Two atoms in a one-dimensional trap with a point barrier

Atoms A and B of masses 1 and 2 move on a continuous line, each in a harmonic trap with ħ = ω = 1, at whose centre sits a fixed point barrier C. Pairs repel by gδ(x − x′), with g(AB) = 5, g(AC) = 10 and g(BC) = 1. E is the lowest level of odd parity.

Bounds are rounded outwards (lower ones down, upper ones up). Gaps come from the printed numbers.

In mass-scaled coordinates this is a plane oscillator, where a pair of reduced mass μ makes a δ line of strength γ = g√μ: 5√(2/3) = 4.0825 for AB, 10√1 = 10.000 for AC and 1√2 = 1.4142 for BC. Each ordering fills a wedge of angle φ, with cos²φ = (2/3) × 1/1² = 2/3 (35.264°) for BAC, cos²φ = (2/3) × 2/2² = 1/3 (54.736°) for ABC and φ = 90° for ACB. Free levels are 2, 2, 4, 4, 4, 4, 6, 6, …, and hard cores on all three pairs give 1 + 180°/90.000° in ACB, so 2 ≤ E ≤ 3.

In the free states with (1, 0) and (0, 1) quanta along and across AB, √π V = 4.0825 × [[1, 0], [0, 0]] + 10.000 × [[2/3, 0.4714], [0.4714, 1/3]] + 1.4142 × [[1/3, −0.4714], [−0.4714, 2/3]] ≈ [[11.221, 4.047], [4.047, 4.276]], with eigenvalues 2.416 and 13.081, so first order estimates 2 + 2.416/√π = 3.363, beyond even the hard-core value.

Weinstein weakens each line by letting it act on only n Hermite modes. With G their free resolvent, each negative eigenvalue of 1/γ + G(ε) is a level lifted above ε. Take ε = 2.61 and the mode x exp(−x²/2), which leaves 1.11 for the motion across. On one line G = Γ(−0.305)/2Γ(0.195) = −0.45405. Between lines whose directions differ by θ, √π G = Σⱼ C(2j, j) 4⁻ʲ cos²ʲ⁻¹θ (cos²θ − 2j sin²θ)/(2j + 2 − ε):
AB and AC, θ = 35.264°: √(2/3) × [−1/0.61 − (1/6)/3.39 − (5/27)/5.39 − (35/216)/7.39 + …], so the whole series gives G = −0.82111
AB and BC, θ = 54.736°: √(1/3) × [−1/0.61 − (1/2)/1.39 − (7/24)/3.39 − (55/432)/5.39 − (175/3456)/7.39 + …], so G = −0.69008
AC and BC, θ = 180° − 90.000°: G = 0 at a right angle.
On AB, AC and BC, 1/γ + G = [[0.24495 − 0.45405, −0.82111, −0.69008], [−0.82111, 0.10000 − 0.45405, 0], [−0.69008, 0, 0.70711 − 0.45405]], with eigenvalues −1.26, −0.014 and 0.968. Of two free levels under 2.61, none can stay, so E ≥ 2.61. At 2.66, [[−0.130, −0.765, −0.655], [−0.765, −0.275, 0], [−0.655, 0, 0.332]] lifts one of two, too few.

Rayleigh–Ritz with polynomials in each wedge's polar coordinates gives upper bounds. Gaps are relative to the shift from 2, about 0.622.
n | trial functions | lower | upper | gap | time
1 | 6 | 2.61 | 2.76 | 24% | 0.11 s
2 | 18 | 2.6214 | 2.6259 | 0.72% | 0.13 s
4 | 60 | 2.62199 | 2.62217 | 0.029% | 0.17 s
8 | 126 | 2.622106 | 2.622144 | 0.0061% | 0.26 s
16 | 270 | 2.6221328 | 2.6221413 | 0.0014% | 0.53 s
32 | 432 | 2.6221392 | 2.6221412 | 0.00032% | 1.5 s
So 2.6221392 ≤ E ≤ 2.6221412. Eight modes give 2.487 without AB (whose trial ⟨V⟩ is 0.013), 2.233 without AC (whose trial ⟨V⟩ is 0.031) and 2.169 without BC (whose trial ⟨V⟩ is 0.227).

The same methods enclose the other low levels of this symmetry.
level | free | bounds (lower at n = 8) | all cores hard
second | 2 | [3.574899, 3.574961] | 1 + 180°/54.736° ≈ 4.289 in ABC
third | 4 | [4.56899, 4.56911] | 3 + 180°/90.000° ≈ 5.000 in ACB
fourth | 4 | [4.713394, 4.713397] | 1 + 360°/90.000° ≈ 5.000 in ACB
fifth | 4 | [5.402158, 5.402212] | 1 + 180°/35.264° ≈ 6.104 in BAC
sixth | 4 | [5.53710, 5.53733] | 3 + 180°/54.736° ≈ 6.289 in ABC

Scaling all couplings:
g(AB), g(AC), g(BC) | lower at n = 16 | upper
0.5, 1, 0.1 | 2.1214864 | 2.1214866
2.5, 5, 0.5 | 2.4291376 | 2.4291413
10, 20, 2 | 2.785210 | 2.785221
50, 100, 10 | 2.9546125 | 2.9546157